Two-electron density-matrix bounds for isobenzofuran (C₈H₆O), (12e, 12o)

The model geometry is planar C2v, with these bond lengths in Å: C1–C2 1.42; C1–C8, C2–C3 1.36; C3–C4, C7–C8 1.41; C4–C5, C6–C7 1.38; C4–C7 1.44; C5–O, C6–O 1.34; C1–H1, C2–H2 1.08; C3–H3, C8–H6 1.08; C5–H4, C6–H5 1.07. Angles: C4–C3–C2 118°, C5–C4–C3 135°, H3–C3–C2 122°, H2–C2–C3 120°, H4–C5–C4 132°. H is the Coulomb Hamiltonian of 12 electrons in the 12 natural orbitals of a ¹A₁ CASSCF/6-31G solution, with 25 inner orbitals (14 a₁, 1 b₁, 10 b₂) kept full. This finite model is defined by its integrals in double precision, and its lower bounds say nothing about the continuum.

Orbitals (C2v labels; main atomic weights):
1 (a₁): σ(C4–C5, C6–C7); C4/C7 2p 44%, C5/C6 2p 34%
2 (b₂): σ(C4–C5, C6–C7); C5/C6 2p 36%, C4/C7 2p 33%, C5/C6 2s 16%
3 (b₁): π(C–C); C4/C7 2p 52%, C3/C8 2p 23%
4 (a₂): π(C–C); C5/C6 2p 37%, C4/C7 2p 29%, C3/C8 2p 28%
5 (b₁): π(C1–C2); C1/C2 2p 58%, C4/C7 2p 20%
6 (a₂): mixed π; C3/C8 2p 38%, C5/C6 2p 36%
7 (b₁): π*(C–C, C–O); C3/C8 2p 40%, C5/C6 2p 28%, C1/C2 2p 23%
8 (a₂): π*(C1–C2, C4–C7); C1/C2 2p 52%, C4/C7 2p 24%
9 (b₁): π*(C–C, C–O); C5/C6 2p 36%, C4/C7 2p 26%, C3/C8 2p 26%
10 (a₂): π*(C–C); C4/C7 2p 45%, C3/C8 2p 25%
11 (a₁): σ*(C4–C5, C6–C7); C4/C5/C6/C7 2p 52%, C5/C6 2s 24%
12 (b₂): σ*(C4–C5, C6–C7); C4/C7 2p 30%, C5/C6 2s 24%, C5/C6 2p 22%

The determinant Φ with occupations |222222000000⟩ lies at −381.0927 hartree. E is H's lowest singlet eigenvalue, in millihartree (mEh) from there, and −E will be called the correlation energy. How closely does each positivity condition bound E, and what does it forbid?

Energy bounds are rounded outwards (lower ones down, upper ones up). The gaps and percentages that follow come from the printed numbers, and are rounded down where marked ≥.

⟨H⟩ is linear in the one- and two-electron density matrices (the moments), so its minimum under conditions that every state obeys is a lower bound, here certified in interval arithmetic. The minimizing moments are called the optimum. With annihilators a, occupations n = a†a and their total N, ⟨B†B⟩ ≥ 0 for any linear combination B of monomials aa (D), a†a† (Q) or a†a (G). For aaa (T1) or a†aa (T2), the three-electron terms cancel in ⟨B†B + BB†⟩ ≥ 0. The moments are spin-invariant, and obey the sum rules ⟨X(N − 12)⟩ = ⟨XS_z⟩ = 0 for X = 1 or a†a. So the 12 electrons form 21 singlet and 45 triplet pairs, as do the 12 holes. The 1,446 distinct moments fill blocks of these sizes.
operators | A₁ | A₂ | B₁ | B₂
D, Q, spin 0 | 26 | 16 | 16 | 20
D, Q, spin 1 | 14 | 16 | 16 | 20
G, spin 0 | 40 | 32 | 32 | 40
G, spin 1 | 40 | 32 | 32 | 40
T1, spin 1/2 | 138 | 148 | 148 | 138
T1, spin 3/2 | 58 | 52 | 52 | 58
T2, spin 1/2 | 416 | 448 | 448 | 416
T2, spin 3/2 | 196 | 200 | 200 | 196

H couples Φ by V = 56 mEh to a function with occupations |222220200000⟩ that lies Δ = 367 above it, so those two alone reach about Δ/2 − √(V² + Δ²/4) = −8.4. Full CI (57,008 ¹A₁ functions) gives a state Ψ with the leading weights |222222000000⟩ 0.818, |222220200000⟩ 0.028, |222211110000⟩ 0.026, |222121101000⟩ 0.022, |221221100100⟩ 0.0067, |222112011000⟩ 0.0063 and occupations 1.982, 1.981, 1.957, 1.923, 1.920, 1.848, 0.153, 0.083, 0.075, 0.042, 0.020, 0.018. Ψ proves E ≤ −166.875 and is numerically exact, so a lower bound's gap to that is its own slack. Among cheaper upper bounds, CISD (193 functions) gives −146, CISDT (1,523 functions) gives −148.3 and CISDTQ (7,174 functions) gives −165.65.

In the ladder, Pauli caps each spin orbital at one electron. An eigenvalue is the least value of a condition's mean square over B with coefficients of norm 1, and the last column has those below −10⁻⁵ of the next two conditions, at each optimum.
conditions | E ≥ | gap | gap over −E | seconds | eigenvalues
D | −8621 | 8454.125 | 5066% | 1.9 | Q −5.0, G −30
D+Pauli | −5798 | 5631.125 | 3374% | 1.6 | Q −1.0, G −9.4
DQ | −2804 | 2637.125 | 1580% | 1.8 | G −5.0, T1 −0.50
DG | −200.4 | 33.525 | 20% | 2.3 | Q −0.040, T1 −0.041
DQG | −194.9 | 28.025 | 17% | 2.6 | T1 −0.016, T2 −0.024
DQG+T1 | −176.95 | 10.075 | 6.0% | 8.9 | T2 −0.0062
DQG+T2 | −168.099 | 1.224 | 0.73% | 89 | –
DQG+T1+T2 | −168.099 | 1.224 | 0.73% | 95 | –

D alone lets orbital 1 [σ(C4–C5, C6–C7)] hold 5.95 electrons, and Pauli closes 33% of the D gap.

The D+Pauli optimum violates Q, for example on orbitals 2 [σ(C4–C5, C6–C7)] and 4 [π(C–C)]. For B = a†₂↑a†₄↑, B†B = (1−n₂↑)(1−n₄↑) = 1 − n₂↑ − n₄↑ + n₂↑n₄↑ has the mean 0.001 in Ψ, but −0.952 in that optimum. In all, Q closes 53% of the D+Pauli gap. Imposing this inequality alone gains next to nothing. All of Q on these 2 orbitals gives E ≥ −5749, or 1.6% of the gain from Q.

The DQ optimum violates G, for example on orbitals 1 [σ(C4–C5, C6–C7)] and 5 [π(C1–C2)]. For B = a†₁↑a₅↑, B†B = (1−n₁↑)n₅↑ = n₅↑ − n₁↑n₅↑ has the mean 0.009 in Ψ, but −1.001 in that optimum. In all, G closes 99% of the DQ gap. Imposing this inequality alone gains next to nothing. All of G on these 2 orbitals gains next to nothing.

The DG optimum violates Q, for example on orbitals 2 [σ(C4–C5, C6–C7)], 6 [mixed π] and 7 [π*(C–C, C–O)]. Take B₁ = a†₇↑a†₇↓, B₂ = a†₆↑a†₆↓ and B₃ = a†₂↑a†₂↓.
rounded mean of | Ψ | DG
B₁†B₁ = (1−n₇↑)(1−n₇↓) = 1 − n₇↑ − n₇↓ + n₇↑n₇↓ | 0.887 | 0.874
B₂†B₂ = (1−n₆↑)(1−n₆↓) = 1 − n₆↑ − n₆↓ + n₆↑n₆↓ | 0.039 | 0.057
B₃†B₃ = (1−n₂↑)(1−n₂↓) = 1 − n₂↑ − n₂↓ + n₂↑n₂↓ | 0.002 | 0.004
B₁†B₂ = a₇↓a₇↑a†₆↑a†₆↓ = a†₆↑a†₆↓a₇↓a₇↑ | −0.165 | −0.171
B₁†B₃ = a₇↓a₇↑a†₂↑a†₂↓ = a†₂↑a†₂↓a₇↓a₇↑ | −0.002 | −0.056
B₂†B₃ = a₆↓a₆↑a†₂↑a†₂↓ = a†₂↑a†₂↓a₆↓a₆↑ | 0.001 | −0.006
For B = B₁ + 3B₂ + 5B₃, the last column gives ⟨B†B⟩ = 0.874 + 9×0.057 + 25×0.004 − 6×0.171 − 10×0.056 − 30×0.006 = −0.279, against 0.308 in Ψ. In all, Q closes 16% of the DG gap. Imposing this 3×3 block alone gains next to nothing. All of Q on these 3 orbitals gains next to nothing.

The DQG optimum violates T1, for example on orbitals 4 [π(C–C)], 5 [π(C1–C2)], 7 [π*(C–C, C–O)], 8 [π*(C1–C2, C4–C7)] and 9 [π*(C–C, C–O)]. Take B₁ = a₈↑a₇↑a₅↑ and B₂ = a₉↑a₇↑a₄↑ (braces are anticommutators).
rounded mean of | Ψ | DQG
{B₁†, B₁} = n₅↑n₇↑n₈↑ + (1−n₅↑)(1−n₇↑)(1−n₈↑) = 1 − n₅↑ − n₇↑ − n₈↑ + n₅↑n₇↑ + n₅↑n₈↑ + n₇↑n₈↑ | 0.0108 | 0.0042
{B₂†, B₂} = n₄↑n₇↑n₉↑ + (1−n₄↑)(1−n₇↑)(1−n₉↑) | 0.0124 | 0.0040
{B₁†, B₂} = [n₇↑ + (1−n₇↑)]a†₅↑a†₈↑a₉↑a₄↑ = a†₅↑a†₈↑a₉↑a₄↑ | 0.0055 | 0.0071
In the last column the cross term's size exceeds the Cauchy–Schwarz limit √(0.0042×0.0040) = 0.0041. For B = B₁ − B₂, ⟨B†B + BB†⟩ = 0.0042 + 0.0040 − 2×0.0071 = −0.0060, against 0.0122 in Ψ. In all, T1 closes 64% of the DQG gap. Imposing this 2×2 block alone gains next to nothing. All of T1 on these 5 orbitals gains next to nothing.

The DQG optimum violates T2, for example on orbitals 2 [σ(C4–C5, C6–C7)], 3 [π(C–C)], 5 [π(C1–C2)] and 12 [σ*(C4–C5, C6–C7)]. Take B₁ = a†₃↓a₁₂↑a₂↑ and B₂ = a†₅↓a₁₂↑a₂↑.
rounded mean of | Ψ | DQG
{B₁†, B₁} = n₂↑(1−n₃↓)n₁₂↑ + (1−n₂↑)n₃↓(1−n₁₂↑) = n₃↓ − n₂↑n₃↓ + n₂↑n₁₂↑ − n₃↓n₁₂↑ | 0.0048 | 0.0008
{B₂†, B₂} = n₂↑(1−n₅↓)n₁₂↑ + (1−n₂↑)n₅↓(1−n₁₂↑) | 0.0048 | 0.0000
{B₁†, B₂} = −[n₂↑n₁₂↑ − (1−n₂↑)(1−n₁₂↑)]a†₅↓a₃↓ = (1 − n₂↑ − n₁₂↑)a†₅↓a₃↓ | 0.0000 | 0.0031
In the last column B₂ has a mean square of about zero, which by Cauchy–Schwarz leaves no room for such a cross term. For B = B₁ − B₂, ⟨B†B + BB†⟩ = 0.0008 + 0.0000 − 2×0.0031 = −0.0054, against 0.0096 in Ψ. In all, T2 closes 96% of the DQG gap. Imposing this 2×2 block alone gains next to nothing. All of T2 on these 4 orbitals gains next to nothing.

T2 closes 88% of the DQG+T1 gap. Its eigenvalue −0.0062 at that optimum belongs to B = 0.26 a†₇↓a₉↓a₆↑ − 0.25 a†₄↓a₆↓a₆↑ + 0.25 a†₇↑a₉↑a₆↑ + 0.21 a†₉↓a₇↓a₆↑ + 0.19 a†₆↓a₆↑a₄↓ + …

The optima's moments, here and above, are uncertified. In this selection, n with no arrow counts both spins, and S is an orbital's spin.
rounded mean of | Ψ | DQG+T1+T2 | DQG+T1 | DQG | DQ
n₁ | 1.982 | 1.981 | 1.980 | 1.978 | 1.000
n₂ | 1.981 | 1.980 | 1.978 | 1.978 | 1.000
n₃ | 1.957 | 1.956 | 1.954 | 1.947 | 1.000
n₄ | 1.923 | 1.921 | 1.917 | 1.911 | 1.000
n₅ | 1.920 | 1.918 | 1.911 | 1.907 | 1.000
n₆ | 1.848 | 1.844 | 1.834 | 1.814 | 1.000
n₇ | 0.153 | 0.157 | 0.171 | 0.191 | 1.000
n₈ | 0.083 | 0.085 | 0.093 | 0.096 | 1.000
n₉ | 0.075 | 0.076 | 0.079 | 0.085 | 1.000
n₁₀ | 0.042 | 0.043 | 0.043 | 0.051 | 1.000
n₁₁ | 0.020 | 0.020 | 0.022 | 0.023 | 1.000
n₁₂ | 0.018 | 0.019 | 0.019 | 0.021 | 1.000
a†₇↑a†₇↓a₆↓a₆↑ | −0.165 | −0.166 | −0.162 | −0.170 | −0.004
a†₈↑a†₈↓a₅↓a₅↑ | −0.080 | −0.081 | −0.087 | −0.104 | 0.001
a†₉↑a†₉↓a₄↓a₄↑ | −0.065 | −0.064 | −0.063 | −0.071 | −0.003
S₄·S₆ | −0.019 | −0.019 | −0.018 | −0.023 | 0.092
S₇·S₉ | −0.019 | −0.018 | −0.018 | −0.024 | 0.128

So −168.099 ≤ E ≤ −166.875. CISD provably holds at least 146/194.9 ≥ 74.9% of the correlation energy by DQG, and 146/168.099 ≥ 86.8% by DQG+T1+T2.